The equation of state of the Hubbard model with exchange on the zigzag ladder

Spin-½ electrons move on an infinite one-dimensional lattice. The bonds are of two types:
  α (first neighbours): j–(j+1), with t = 1, J = 0.4
  β (second neighbours): j–(j+2), with t = 0.3, J = 0.04
Each site has four bonds.

  H = Σ_bonds [−t T_ij + J S_i·S_j] + Σ_sites U d_i,

with T_ij = Σ_σ (c†_iσ c_jσ + h.c.), n_i = n_i↑ + n_i↓, d_i = n_i↑ n_i↓ and S_i the spin at i. Here U = 10. Let e(n) be the ground-state energy per site at n electrons per site. What do bounds on it prove about the chemical potential, the charge gap at n = 1 and phase separation?

Bounds are rounded outwards (lower ones down, upper ones up), and the lines' intercepts down. Percentages come from the printed numbers.

Lower bounds come from Anderson's argument. In a symmetry-averaged state equivalent terms have equal means, so one cell of H − μ Σ n_i has the same mean as any cluster operator h with the same total coefficient for each type of term. That mean is at least the lowest level of h over all particle numbers. The coefficients are optimized on the sites 0 1 2 3, and then on 0 1 2 3 4 5 6 7, there with T_ij and S_i·S_j allowed on further pairs, in 11 s a point. Upper bounds are from matrix-product states of bond dimension up to 56. The gap between the two is given relative to the energy that the upper bound gains over uncorrelated sites, filled at random so as to minimize just the on-site terms.

At n = 1, with sites numbered from 1 as listed, the coefficients on four sites, at μ = 5.26, round to
  h = −0.5(T_12 + T_34)/2 − 0.5 T_23 − 0.3(T_13 + T_24)/2 + 0.2(S_1·S_2 + S_3·S_4)/2 + 0.2 S_2·S_3 + 0.04(S_1·S_3 + S_2·S_4)/2 + 0.23(d_1 + d_4)/2 + 9.77(d_2 + d_3)/2 + 0.04(n_1 + n_4)/2 − 5.3(n_2 + n_3)/2.
With 0, 1, 2, … electrons the lowest levels are about 0.00, −3.20, −5.731, −5.731, −5.739, −5.54, −5.37, −3.26, −0.52. The proved minimum gives e ≥ −5.7388 + 5.26 = −0.4788.

The table's other lower bounds, including all those on 8 sites, come from separate certificates that are not shown. Unless stated otherwise, what follows uses the better lower bound in each row. Each certificate holds at every density, as a line of slope μ below e(n).
n | lower bound, 4 sites | lower bound, 8 sites | upper bound | uncorrelated sites | gap | the better bound's line
1/3 | −0.7963 | −0.7442 | −0.7193 | 0 | 3.5% | −0.2459 − 1.495n
1/2 | −1.0797 | −0.9253 | −0.8824 | 0 | 4.9% | −0.7068 − 0.437n
2/3 | −1.0160 | −0.9164 | −0.8801 | 0 | 4.1% | −1.2598 + 0.515n
3/4 | −0.9543 | −0.8599 | −0.8171 | 0 | 5.2% | −1.7224 + 1.15n
1 | −0.4788 | −0.4379 | −0.4283 | 0 | 2.2% | −5.7739 + 5.336n
4/3 | 2.6272 | 2.6583 | 2.6696 | 3.3333 | 1.7% | −10.5484 + 9.905n
3/2 | 4.3078 | 4.3629 | 4.3784 | 5.0000 | 2.5% | −11.6766 + 10.693n
5/3 | 6.1923 | 6.1977 | 6.2024 | 6.6667 | 1.0% | −12.6673 + 11.319n
7/4 | 7.1416 | 7.1449 | 7.1468 | 7.5000 | 0.54% | −12.7911 + 11.392n
Exactly, e(0) = 0 and e(2) = 10.

Since e is convex, its slopes on either side of n lie between those of any chords to a lower and a higher density. The best chords give:
  n = 1/3: μ ≥ (−0.7442 − 0)/(1/3) ≥ −2.24 and μ ≤ (−0.8824 + 0.7442)/(1/6) ≤ −0.82
  n = 1/2: μ ≥ (−0.9253 + 0.7193)/(1/6) ≥ −1.24 and μ ≤ (−0.8801 + 0.9253)/(1/6) ≤ 0.28
  n = 2/3: μ ≥ (−0.9164 + 0.8824)/(1/6) ≥ −0.21 and μ ≤ (−0.8171 + 0.9164)/(1/12) ≤ 1.20
  n = 3/4: μ ≥ (−0.8599 + 0.8801)/(1/12) ≥ 0.24 and μ ≤ (−0.4283 + 0.8599)/0.25 ≤ 1.73
  n = 1: μ ≥ (−0.4379 + 0.8171)/0.25 ≥ 1.51 and μ ≤ (2.6696 + 0.4379)/(1/3) ≤ 9.33
  n = 4/3: μ ≥ (2.6583 + 0.4283)/(1/3) ≥ 9.25 and μ ≤ (4.3784 − 2.6583)/(1/6) ≤ 10.33
  n = 3/2: μ ≥ (4.3629 − 2.6696)/(1/6) ≥ 10.15 and μ ≤ (6.2024 − 4.3629)/(1/6) ≤ 11.04
  n = 5/3: μ ≥ (6.1977 − 4.3784)/(1/6) ≥ 10.91 and μ ≤ (7.1468 − 6.1977)/(1/12) ≤ 11.39
  n = 7/4: μ ≥ (7.1449 − 6.2024)/(1/12) ≥ 11.31 and μ ≤ (10 − 7.1449)/0.25 ≤ 11.43
The charge gap at n = 1, the jump of the slope, is at most 9.33 − 1.51 = 7.82. Chords cannot show that it is positive.

If two densities coexist, e is linear between them. That rules out these pairs, and any that enclose them:
  0 and 1/2: mixed with weights 1/3 and 2/3, they have energy at least −0.6169, but e(1/3) ≤ −0.7193;
  1/3 and 2/3: mixed with weights 1/2 and 1/2, they have energy at least −0.8303, but e(1/2) ≤ −0.8824;
  2/3 and 1: mixed with weights 3/4 and 1/4, they have energy at least −0.7968, but e(3/4) ≤ −0.8171;
  3/4 and 4/3: mixed with weights 4/7 and 3/7, they have energy at least 0.6479, but e(1) ≤ −0.4283;
  1 and 3/2: mixed with weights 1/3 and 2/3, they have energy at least 2.7626, but e(4/3) ≤ 2.6696;
  4/3 and 5/3: mixed with weights 1/2 and 1/2, they have energy at least 4.4280, but e(3/2) ≤ 4.3784;
  3/2 and 7/4: mixed with weights 1/3 and 2/3, they have energy at least 6.2175, but e(5/3) ≤ 6.2024;
  5/3 and 2: mixed with weights 3/4 and 1/4, they have energy at least 7.1482, but e(7/4) ≤ 7.1468.

At a given μ the density minimizes e − μn. A line a + sn and a trial value Φ of e − μn then require a + (s − μ)n ≤ Φ.
  At μ = 1 the state with n = 3/4 reaches −1.5671, so n ≥ (−1.5671 + 1.2598)/(0.515 − 1) ≥ 0.63 and n ≤ (−1.5671 + 5.7739)/(5.336 − 1) ≤ 0.98.
  At μ = 3.5 the state with n = 1 reaches −3.9283, so n ≥ (−3.9283 + 1.7224)/(1.15 − 3.5) ≥ 0.93 and n ≤ (−3.9283 + 5.7739)/(5.336 − 3.5) ≤ 1.01.
  At μ = 6 the state with n = 1 reaches −6.4283, so n ≥ (−6.4283 + 5.7739)/(5.336 − 6) ≥ 0.98 and n ≤ (−6.4283 + 10.5484)/(9.905 − 6) ≤ 1.06.
  At μ = 9 the state with n = 1 reaches −9.4283, so n ≥ (−9.4283 + 5.7739)/(5.336 − 9) ≥ 0.99 and n ≤ (−9.4283 + 10.5484)/(9.905 − 9) ≤ 1.24.